Where Temple's bound loses for ¹A₁, ³A₁ and ³B₂ in He₂H³⁺ (isosceles triangle with apex angle 30°, R = 1.25 bohr)

Two electrons move in the continuum around fixed nuclei: He(1) and He(2) are each a distance R from H, at an angle of 30°, where R = 1.25. In atomic units Ĥ = h₁ + h₂ + 1/r₁₂, with h = −∇²/2 − 2/r_He(1) − 1/r_H − 2/r_He(2). Energies omit the nuclear repulsion, 4/0.647 + 2·2/1.25 ≈ 9.382. The point group is C2v, with He(1) at (0, 0.32, −0.24), H at (0, 0, 0.97) and He(2) at (0, −0.32, −0.24). In each of the sectors ¹A₁ (totally symmetric), ³A₁ and ³B₂ (transforming like y), the levels are E₀ ≤ E₁ ≤ …, with each multiplet counted once. How is a trial function's residual spread over kinetic energy, and what does weighting it gain?

Bounds are rounded outwards (lower ones and ρ down, upper ones up), and gaps and percentages come from the printed numbers. Gaps, w and w·m are rounded up, and shares of ‖r‖² down.

Certified lower bounds on the levels of h include −6.132 (1a₁), −3.108 (1b₂), −2.995 (2a₁), −2.128 (3a₁), −1.484 (4a₁), −1.468 (2b₂) and −1.332 (3b₂). Their sums bound the levels of Ĥ, as the repulsion is positive. Bazley's projection, 1/r₁₂ ≥ (Q r₁₂ Q)⁻¹ with Q spanned by the pairs of 40 orbitals, restores part of it:

sector | some low configurations without repulsion | Bazley's E₀ ≥ | Bazley's E₁ ≥
¹A₁ | (1a₁)² −12.264, 1a₁ 2a₁ −9.127, 1a₁ 3a₁ −8.260 | −10.847 | −8.239
³A₁ | 1a₁ 2a₁ −9.127, 1a₁ 3a₁ −8.260, 1a₁ 4a₁ −7.616 | −8.376 | −7.652
³B₂ | 1a₁ 1b₂ −9.240, 1a₁ 2b₂ −7.600, 1a₁ 3b₂ −7.464 | −8.379 | −7.121

For a normalized ψ of K symmetrized correlated Gaussians, λ = ⟨Ĥ⟩ is an upper bound and r = (Ĥ − λ)ψ is the residual. If λ < ρ ≤ E₁, then (Ĥ − E₀)(Ĥ − ρ) ≥ 0, which gives Temple's E₀ ≥ λ − ‖r‖²/(ρ − λ). Even with half its kinetic energy, h is certified to stay above −8.8. So with T the electrons' kinetic energy and any s > 0, Ĥ + c ≥ (T + s)/2 for c = 17.6 + s/2. Dividing the product by Ĥ + c discounts the residual's short wavelengths, and gives the weighted bound E₀ ≥ λ − μ(ρ + c)/(ρ − λ) for a certified μ ≥ 2⟨r|(T + s)⁻¹|r⟩. Both norms are rounded up far enough to cover the rounding of λ.

Both norms come from m(t) = ⟨r|exp(−tT)|r⟩, in which kinetic energies above about 1/t are damped: ‖r‖² = m(0), and μ must be at least 2∫exp(−st)m(t)dt over t > 0. That integrand is convex, so trapezoids overestimate it, and any μ ≥ Σ w·m will do. The weight w is exp(−st) times the lengths of the intervals beside t, with 2/s for the unbounded one. Each sector's first table has m for several bases, and that sum for the largest, all rounded up. Its second compares some smaller bases' gaps with their error, estimated by the height δ of their λ above the best one.

¹A₁ has ρ = −8.239, s = 5 and c = 20.1:

t | m, K = 16 | m, K = 64 | m, K = 256 | w | w·m
0 | 2.66 | 0.418 | 0.109 | 1.00×10⁻⁶ | 1.09×10⁻⁷
1×10⁻⁶ | not computed | not computed | 0.00411 | 5.00×10⁻⁶ | 2.06×10⁻⁸
5×10⁻⁶ | not computed | not computed | 0.00115 | 1.90×10⁻⁵ | 2.19×10⁻⁸
2×10⁻⁵ | not computed | 0.0367 | 0.000490 | 9.50×10⁻⁵ | 4.66×10⁻⁸
0.0001 | 0.657 | 0.0123 | 0.000187 | 0.000480 | 8.98×10⁻⁸
0.0005 | 0.237 | 0.00334 | 6.59×10⁻⁵ | 0.00190 | 1.26×10⁻⁷
0.002 | 0.103 | 0.00126 | 2.50×10⁻⁵ | 0.00941 | 2.36×10⁻⁷
0.01 | 0.0270 | 0.000367 | 6.35×10⁻⁶ | 0.0457 | 2.91×10⁻⁷
0.05 | 0.00461 | 5.73×10⁻⁵ | 9.18×10⁻⁷ | 0.148 | 1.36×10⁻⁷
0.2 | 0.000641 | 6.53×10⁻⁶ | 9.79×10⁻⁸ | 0.203 | 1.99×10⁻⁸

The sum is at most 1.10×10⁻⁶. With μ = 1.10×10⁻⁶ and λ = −10.75625085 the gap is 1.10×10⁻⁶·11.861/2.51725085 ≤ 0.00000519, against Temple's 0.109/2.51725085 ≤ 0.0434. So E₀ ∈ [−10.75625604, −10.75625085].

K | λ | δ | ‖r‖² | μ | Temple gap/δ | weighted gap/δ
4 | −10.713 | 0.0433 | 8.98 | 0.0778 | 84 | 8.6
8 | −10.7470 | 0.00925 | 4.63 | 0.0201 | 200 | 10
16 | −10.7544 | 0.00185 | 2.66 | 0.00406 | 572 | 10
32 | −10.75600 | 0.000251 | 1.34 | 0.000602 | 2121 | 11
64 | −10.756228 | 2.29×10⁻⁵ | 0.418 | 6.27×10⁻⁵ | 7251 | 13

³A₁ has ρ = −7.652, s = 5 and c = 20.1:

t | m, K = 16 | m, K = 64 | m, K = 256 | w | w·m
0 | 2.68 | 0.596 | 0.108 | 5.00×10⁻⁶ | 5.40×10⁻⁷
5×10⁻⁶ | not computed | not computed | 0.00480 | 2.00×10⁻⁵ | 9.60×10⁻⁸
2×10⁻⁵ | not computed | 0.126 | 0.00204 | 9.50×10⁻⁵ | 1.94×10⁻⁷
0.0001 | not computed | 0.0435 | 0.000752 | 0.000480 | 3.61×10⁻⁷
0.0005 | 0.541 | 0.0138 | 0.000278 | 0.00190 | 5.29×10⁻⁷
0.002 | 0.223 | 0.00532 | 0.000117 | 0.00941 | 1.11×10⁻⁶
0.01 | 0.0725 | 0.00159 | 3.60×10⁻⁵ | 0.0457 | 1.65×10⁻⁶
0.05 | 0.0188 | 0.000292 | 6.14×10⁻⁶ | 0.148 | 9.09×10⁻⁷
0.2 | 0.00279 | 3.53×10⁻⁵ | 6.58×10⁻⁷ | 0.203 | 1.34×10⁻⁷

The sum is at most 5.53×10⁻⁶. With μ = 5.53×10⁻⁶ and λ = −8.3621782 the gap is 5.53×10⁻⁶·12.448/0.7101782 ≤ 0.0000970, against Temple's 0.108/0.7101782 ≤ 0.153. So E₀ ∈ [−8.3622752, −8.3621782].

K | λ | δ | ‖r‖² | μ | Temple gap/δ | weighted gap/δ
1 | −7.859 | 0.503 | 13.2 | 0.668 | 127 | 80
2 | −8.124 | 0.238 | 10.1 | 0.266 | 90 | 29
4 | −8.247 | 0.115 | 9.26 | 0.191 | 135 | 35
8 | −8.335 | 0.0272 | 5.78 | 0.0489 | 311 | 33

³B₂ has ρ = −7.121, s = 5 and c = 20.1:

t | m, K = 16 | m, K = 64 | m, K = 256 | w | w·m
0 | 2.75 | 0.546 | 0.123 | 5.00×10⁻⁶ | 6.15×10⁻⁷
5×10⁻⁶ | not computed | not computed | 0.00470 | 2.00×10⁻⁵ | 9.40×10⁻⁸
2×10⁻⁵ | not computed | 0.0853 | 0.00167 | 9.50×10⁻⁵ | 1.59×10⁻⁷
0.0001 | 1.07 | 0.0272 | 0.000549 | 0.000480 | 2.64×10⁻⁷
0.0005 | 0.437 | 0.00982 | 0.000225 | 0.00190 | 4.28×10⁻⁷
0.002 | 0.170 | 0.00384 | 0.000105 | 0.00941 | 9.89×10⁻⁷
0.01 | 0.0592 | 0.00114 | 3.24×10⁻⁵ | 0.0457 | 1.49×10⁻⁶
0.05 | 0.0105 | 0.000212 | 5.39×10⁻⁶ | 0.148 | 7.98×10⁻⁷
0.2 | 0.00142 | 2.82×10⁻⁵ | 6.16×10⁻⁷ | 0.203 | 1.26×10⁻⁷

The sum is at most 4.97×10⁻⁶. With μ = 4.97×10⁻⁶ and λ = −8.3612844 the gap is 4.97×10⁻⁶·12.979/1.2402844 ≤ 0.0000521, against Temple's 0.123/1.2402844 ≤ 0.0992. So E₀ ∈ [−8.3613365, −8.3612844].

K | λ | δ | ‖r‖² | μ | Temple gap/δ | weighted gap/δ
1 | −7.888 | 0.473 | 13.6 | 0.673 | 37 | 24
2 | −8.155 | 0.206 | 12.3 | 0.334 | 58 | 20
4 | −8.288 | 0.0733 | 9.18 | 0.132 | 107 | 20
8 | −8.343 | 0.0183 | 6.21 | 0.0354 | 278 | 21
16 | −8.3574 | 0.00388 | 2.75 | 0.00776 | 573 | 21

At most 2.72 m(t) of ‖r‖² can lie at kinetic energies T < 1/t, so the rest lies higher. That share is shown for the largest basis, using a lower bound on its ‖r‖². The table also gives the factors by which the error and the two norms fall as K grows, and the enclosure's width relative to the ionization energy (the ion's ground energy, from a separate trial function, less this level's upper bound: −6.129 + 10.756 = 4.627 for ¹A₁, −6.129 + 8.362 = 2.233 for ³A₁, −6.129 + 8.361 = 2.232 for ³B₂).

sector | share of ‖r‖² | K | δ falls by | μ by | ‖r‖² by | width | seconds for the largest basis
¹A₁ | 1 − 2.72·0.00411/0.108 ≥ 89% at T > 1000000 | 16 → 64 | 81 | 65 | 6.4 | 0.00011% | 89
³A₁ | 1 − 2.72·0.00480/0.107 ≥ 87% at T > 200000 | 2 → 8 | 8.8 | 5.4 | 1.7 | 0.0043% | 81
³B₂ | 1 − 2.72·0.00470/0.122 ≥ 89% at T > 200000 | 4 → 16 | 19 | 17 | 3.3 | 0.0023% | 85